Necessary and sufficient conditions for the well r/sinh(r) to bind in two dimensions

In the continuum in two dimensions, H = −∇² − g v(r) (ħ = 1, mass ½), with v(r) = r/sinh(r). For angular momenta m = 1, 2, 3, 4, 6, 7 and 12, bound the coupling at which the first bound state appears.

Bounds and their coefficients are rounded outwards (lower bounds down, sufficient couplings up). The table of lower bounds and the errors come from the printed numbers.

With t = ln r and λ = m, a sector binds exactly when some w(t), which stands for the radial function, has ∫(w′² + λ²w²) dt < g∫q w² dt, where q = r²v. Hölder's inequality and the sharp Sobolev inequality on the line then require g^p I(p) ≥ C(2λ)^(2p−1), with I(p) = ∫q^p dt and C = p^p Γ(p)²/((p − 1)^(p−1) Γ(2p)) (Glaser–Martin–Grosse–Thirring). p = 1 is Bargmann's condition.

I(1) = ∫ r²/sinh(r) dr ≈ 4.20720, so g ≥ 0.47537λ
I(5/4) = ∫ r^(11/4)/(sinh(r))^(5/4) dr ≈ 4.76310, so g ≥ 0.73969λ^(6/5)
I(3/2) = ∫ r^(7/2)/(sinh(r))^(3/2) dr ≈ 5.52591, so g ≥ 0.81704λ^(4/3)
I(2) = ∫ r⁵/sinh²(r) dr ≈ 7.77696, so g ≥ 0.82812λ^(3/2)
I(3) = ∫ r⁸/sinh³(r) dr ≈ 16.9426, so g ≥ 0.75182λ^(5/3)
I(4) = ∫ r¹¹/sinh⁴(r) dr ≈ 39.3504, so g ≥ 0.68509λ^(7/4)
I(6) = ∫ r¹⁷/sinh⁶(r) dr ≈ 232.260, so g ≥ 0.60177λ^(11/6)
p → ∞ is Hardy's bound. q peaks at r ≈ 2.98, where dq/dr = 3r²/sinh(r) − r³ cosh(r)/sinh²(r) vanishes, and q ≤ 3830/1421 gives g ≥ 0.37101λ².

The resulting lower bounds on g are:
m | p = 1 | 5/4 | 3/2 | 2 | 3 | 4 | 6 | ∞
1 | 0.475 | 0.739 | 0.817 | 0.828 | 0.751 | 0.685 | 0.601 | 0.371
2 | 0.950 | 1.69 | 2.05 | 2.342 | 2.386 | 2.30 | 2.14 | 1.48
3 | 1.42 | 2.76 | 3.53 | 4.30 | 4.691 | 4.685 | 4.50 | 3.33
4 | 1.90 | 3.90 | 5.18 | 6.62 | 7.57 | 7.750 | 7.64 | 5.93
6 | 2.85 | 6.35 | 8.90 | 12.1 | 14.8 | 15.75 | 16.070 | 13.3
7 | 3.32 | 7.64 | 10.9 | 15.3 | 19.2 | 20.63 | 21.319 | 18.1
12 | 5.70 | 14.5 | 22.4 | 34.4 | 47.2 | 53.0 | 57.2 | 53.4

Any trial w gives a sufficient coupling, the left side's integral over the right's. Calogero's has a kink at r = R, and the Sobolev optimizers are smooth.
m = 1: min(r/R, R/r) with R = 2.8 gives 2/1.9130, or 1.046. sech(ln(r/2.6)) gives (8/3)/3.15855, or 0.8443.
m = 2: min(r/R, R/r)² with R = 2.9 gives 4/1.1798, or 3.40. sech²(ln(r/2.7)) gives (32/5)/2.63967, or 2.425.
m = 3: min(r/R, R/r)³ with R = 2.9 gives 6/0.83890, or 7.16. sech²(3 ln(r/2.8)/2) gives (48/5)/2.02873, or 4.733.
m = 4: min(r/R, R/r)⁴ with R = 2.9 gives 8/0.64648, or 12.38. sech³(4 ln(r/2.9)/3) gives (512/35)/1.88189, or 7.7734.
m = 6: min(r/R, R/r)⁶ with R = 3 gives 12/0.44055, or 27.3. sech⁵(6 ln(r/2.9)/5) gives (2048/77)/1.65298, or 16.0906.
m = 7: min(r/R, R/r)⁷ with R = 3 gives 14/0.37951, or 36.9. sech⁵(7 ln(r/2.9)/5) gives (1024/33)/1.45150, or 21.379.
m = 12: min(r/R, R/r)¹² with R = 3 gives 24/0.22347, or 107.4. sech⁸(3 ln(r/2.9)/2) gives (786432/12155)/1.09748, or 58.96.

A validated node count gives the true thresholds, and relative errors are measured from the middle of its interval. The table has them for the better upper bound and for the best finite p above. Its last columns share out the latter's loss, unless that is negligible, between the two inequalities, in the true state (uncertified).
m | between | upper bound's error | p | its error | Hölder's share | Sobolev's
1 | 0.83893 and 0.83894 | 0.64% | 2 | 1.3% | 71% | 29%
2 | 2.4094 and 2.4095 | 0.65% | 3 | 0.97% | 64% | 36%
3 | 4.7173 and 4.7174 | 0.33% | 3 | 0.56% | 65% | 35%
4 | 7.76508 and 7.76509 | 0.11% | 4 | 0.19% | 71% | 29%
6 | 16.08376 and 16.08377 | 0.042% | 6 | 0.086% | 69% | 31%
7 | 21.3554 and 21.3555 | 0.11% | 6 | 0.17% | 61% | 39%
12 | 58.841 and 58.842 | 0.20% | 6 | 2.8% | 53% | 47%